Two coupled potential curves

(a) A particle on the line with two internal states has H = −d²/dx² + [[V₁, C], [C, V₂]] (ħ²/2m = 1), with V₁ = x² + 2x, V₂ = x² − 2x and C = 1. Enclose its lowest energy E₀.
(b) As in (a), with C = 2.
(c) As in (a), with C = 3.

Bounds are rounded outwards (lower ones down, upper ones up). Gaps and percentages come from the rounded numbers as printed.

(a) Each channel obeys −d²/dx² ≥ W′ − W² with a W of its own. So with Uᵢ = Vᵢ + Wᵢ′ − Wᵢ², H ≥ E if U₁ > E and (U₁ − E)(U₂ − E) ≥ C² everywhere.

The uncoupled oscillators' W₁ = x + 1 and W₂ = x − 1 give the constants 0 and 0, so E₀ ≥ −√1 = −1.

Take W₁ = 5x/6 + 2/3 and W₂ = 5x/6 − 2/3, and E = −2/3. Then
  U₁ − E = 11x²/36 + 8x/9 + 19/18 = (11/36)(x + 16/11)² + 9/22
  U₂ − E = 11x²/36 − 8x/9 + 19/18
  (U₁ − E)(U₂ − E) − C² = 121x⁴/1296 − 47x²/324 + 37/324 = (121/1296)(x² − 94/121)² + 7/121
so E₀ ≥ −2/3 > −0.6667.

Upper bound. Put exp(−a(x − bᵢ)²/2) in channel i, with overlap exp(−a(b₁ − b₂)²/4). For a = 4/5, b₁ = −3/5 and b₂ = 3/5, the channels' energies are 2/5 + 5/8 − 21/25 = 37/200 and 2/5 + 5/8 − 21/25 = 37/200, and their coupling is e^(−36/125). So E₀ ≤ 37/200 − √(e^(−72/125)) < −0.5647.

So −0.6667 ≤ E₀ ≤ −0.5647, a gap of 15% of the height above the lower adiabatic curve's minimum (0.680). Numerically (uncertified) E₀ ≈ −0.56984. On the same scale the lower bounds −1.0000 and −0.6667 miss it by 63% and 14%, and the upper by 0.76%.

(b) The uncoupled oscillators' W₁ = x + 1 and W₂ = x − 1 give the constants 0 and 0, so E₀ ≥ −√4 = −2.

Take W₁ = W₂ = x/2, and E = −13/8. Then
  U₁ − E = 3x²/4 + 2x + 17/8 = (3/4)(x + 4/3)² + 19/24
  U₂ − E = 3x²/4 − 2x + 17/8
  (U₁ − E)(U₂ − E) − C² = 9x⁴/16 − 13x²/16 + 33/64 = (9/16)(x² − 13/18)² + 2/9
so E₀ ≥ −13/8 = −1.625.

Take W₁ = 5x/6 + 1/2 and W₂ = 5x/6 − 1/2, and E = −23/16. Then
  U₁ − E = 11x²/36 + 7x/6 + 97/48 = (11/36)(x + 21/11)² + 479/528
  U₂ − E = 11x²/36 − 7x/6 + 97/48
  (U₁ − E)(U₂ − E) − C² = 121x⁴/1296 − 109x²/864 + 193/2304 = (121/1296)(x² − 327/484)² + 239/5808
so E₀ ≥ −23/16 = −1.4375.

For a = 4/5, b₁ = −2/5 and b₂ = 2/5, the channels' energies are 2/5 + 5/8 − 16/25 = 77/200 and 2/5 + 5/8 − 16/25 = 77/200, and their coupling is 2e^(−16/125). So E₀ ≤ 77/200 − √(4e^(−32/125)) < −1.3747.

So −1.4375 ≤ E₀ ≤ −1.3747, a gap of 10% of the height above the lower adiabatic curve's minimum (0.623). Numerically (uncertified) E₀ ≈ −1.37696. On the same scale the lower bounds −2.0000, −1.6250 and −1.4375 miss it by 100%, 40% and 9.7%, and the upper by 0.36%.

(c) The uncoupled oscillators' W₁ = x + 1 and W₂ = x − 1 give the constants 0 and 0, so E₀ ≥ −√9 = −3.

Take W₁ = W₂ = 2x/3, and E = −12/5. Then
  U₁ − E = 5x²/9 + 2x + 46/15 = (5/9)(x + 9/5)² + 19/15
  U₂ − E = 5x²/9 − 2x + 46/15
  (U₁ − E)(U₂ − E) − C² = 25x⁴/81 − 16x²/27 + 91/225 = (25/81)(x² − 24/25)² + 3/25
so E₀ ≥ −12/5 = −2.4.

Take W₁ = 4x/5 + 1/4 and W₂ = 4x/5 − 1/4, and E = −37/16. Then
  U₁ − E = 9x²/25 + 8x/5 + 61/20 = (9/25)(x + 20/9)² + 229/180
  U₂ − E = 9x²/25 − 8x/5 + 61/20
  (U₁ − E)(U₂ − E) − C² = 81x⁴/625 − 91x²/250 + 121/400 = (81/625)(x² − 455/324)² + 19/405
so E₀ ≥ −37/16 = −2.3125.

For a = 4/5, b₁ = −3/10 and b₂ = 3/10, the channels' energies are 2/5 + 5/8 − 51/100 = 103/200 and 2/5 + 5/8 − 51/100 = 103/200, and their coupling is 3e^(−9/125). So E₀ ≤ 103/200 − √(9e^(−18/125)) < −2.27659.

So −2.31250 ≤ E₀ ≤ −2.27659, a gap of 5.0% of the height above the lower adiabatic curve's minimum (0.723). Numerically (uncertified) E₀ ≈ −2.277439. On the same scale the lower bounds −3.00000, −2.40000 and −2.31250 miss it by 100%, 17% and 4.8%, and the upper by 0.12%.